The one-dimensional exponential model of H₃

Three electrons on a continuous line repel by w(r) = exp(−r/2), in atomic units. Fixed nuclei of charges 1, 1 and 1 at x = −2.75, −1.25 and 2.75 attract each with v(x) = −exp(−|x + 2.75|/2) − exp(−|x + 1.25|/2) − exp(−|x − 2.75|/2). E is the lowest doublet. Nuclear repulsion is not included.

Bounds, including those on v and orbital energies, are rounded outwards (lower ones down, upper ones up). Gaps come from the printed numbers.

Cutting the line at ±12 with Neumann conditions can only lower E, and v ≥ −0.016 outside. With one, two or three electrons out there, their repulsion dropped and the rest bounded as below, the energy is at least −2.020 − 0.016 = −2.036, −1.270 − 2 × 0.016 = −1.302 or −3 × 0.016 = −0.048. So a lower bound for |x| < 12 holds on the whole line, up to −2.036.

At the nuclei, v(−2.75) = −1 − exp(−0.75) − exp(−2.75) = −1.536, v(−1.25) = −exp(−0.75) − 1 − exp(−2) = −1.608 and v(2.75) = −exp(−2.75) − exp(−2) − 1 = −1.199. Inside the cuts, orbitals 1 to 4 have energies of at least −1.270, −0.873, −0.692, −0.378. Dropping w gives E ≥ −2 × 1.270 − 0.873 = −3.413.

A preliminary trial state gives E ≤ −2.51. Bazley's inequality w ≥ P[P(w + c)⁻¹P]⁻¹P − c holds for any projection P and shift c > 0. If P keeps the orbital products with energy under the cutoff −2.51 + 3c, all others stay at or above −2.51, and a finite matrix gives the bound. Projected singly, the pairs in the orbitals (1,1,2), even or odd under exchange, would trade means for harmonic means:
pair | number | ⟨w⟩ | 1/⟨1/(w + 0.1)⟩ − 0.1
(1,1) even | 1 | 0.610 | 0.521
(1,2) odd | 1.5 | 0.293 − 0.062 ≈ 0.231 | 0.171
(1,2) even | 0.5 | 0.293 + 0.062 ≈ 0.355 | 0.221
First order is about −3.413 + 0.610 + 1.5 × 0.231 + 0.5 × 0.355 ≈ −2.279. The cutoff −2.21 keeps 23 doublets and gives −2.534. The best trial state's main configurations in the first eight orbitals have these uncertified weights.
orbitals | energy | in that matrix's lowest state | in the best trial state
(1,1,2) | −2 × 1.270 − 0.873 = −3.413 | 0.6309 | 0.6252
(1,1,3) | −2 × 1.270 − 0.692 = −3.232 | 0.2603 | 0.2486
(1,1,4) | −2 × 1.270 − 0.378 = −2.918 | 0.0506 | 0.0493
(1,2,3) | −1.270 − 0.873 − 0.692 = −2.835 | 0.0263 | 0.0273
(1,2,4) | −1.270 − 0.873 − 0.378 = −2.521 | 0.0076 | 0.0123
(2,3,3) | −0.873 − 2 × 0.692 = −2.257 | 0.0058 | 0.0075
(2,2,3) | −2 × 0.873 − 0.692 = −2.438 | 0.0035 | 0.0067
all others | – | 0.0150 | 0.0231

Rayleigh–Ritz with walls at ±12 gives upper bounds, and gaps are relative to w's effect, 0.899.
c | cutoff | Neumann states | lower | upper | gap | time
0.1 | −2.21 | 23 | −2.534 | −2.504 | 3.3% | 30 ms
0.3 | −1.61 | 69 | −2.5197 | −2.5109 | 0.98% | 40 ms
0.5 | −1.01 | 173 | −2.5168 | −2.5128 | 0.44% | 50 ms
1 | 0.49 | 725 | −2.5150 | −2.5136 | 0.16% | 0.22 s
So −2.5150 ≤ E ≤ −2.5136. Removing electrons in turn (the least spin is lowest, by Lieb–Mattis) leaves H₃⁺ in [−2.01965, −2.01963], costing 0.49395 to 0.49537, then H₃²⁺ in [−1.26953, −1.26952], costing 0.75010 to 0.75013.

Moving the three nuclei gives:
spacings | nuclear repulsion | that plus E
0.5, 3 | w(0.5) + w(3) + w(3.5) = 1.1757 | [−1.7228, −1.7208]
1, 3.5 | w(1) + w(3.5) + w(4.5) = 0.8857 | [−1.8176, −1.8159]
1.5, 4 | w(1.5) + w(4) + w(5.5) = 0.67163 | [−1.8434, −1.8419]
2, 4.5 | w(2) + w(4.5) + w(6.5) = 0.5121 | [−1.8339, −1.8323]
3, 5.5 | w(3) + w(5.5) + w(8.5) = 0.3013 | [−1.78472, −1.78385]
So along this path the total has a local minimum between (1, 3.5) and (2, 4.5).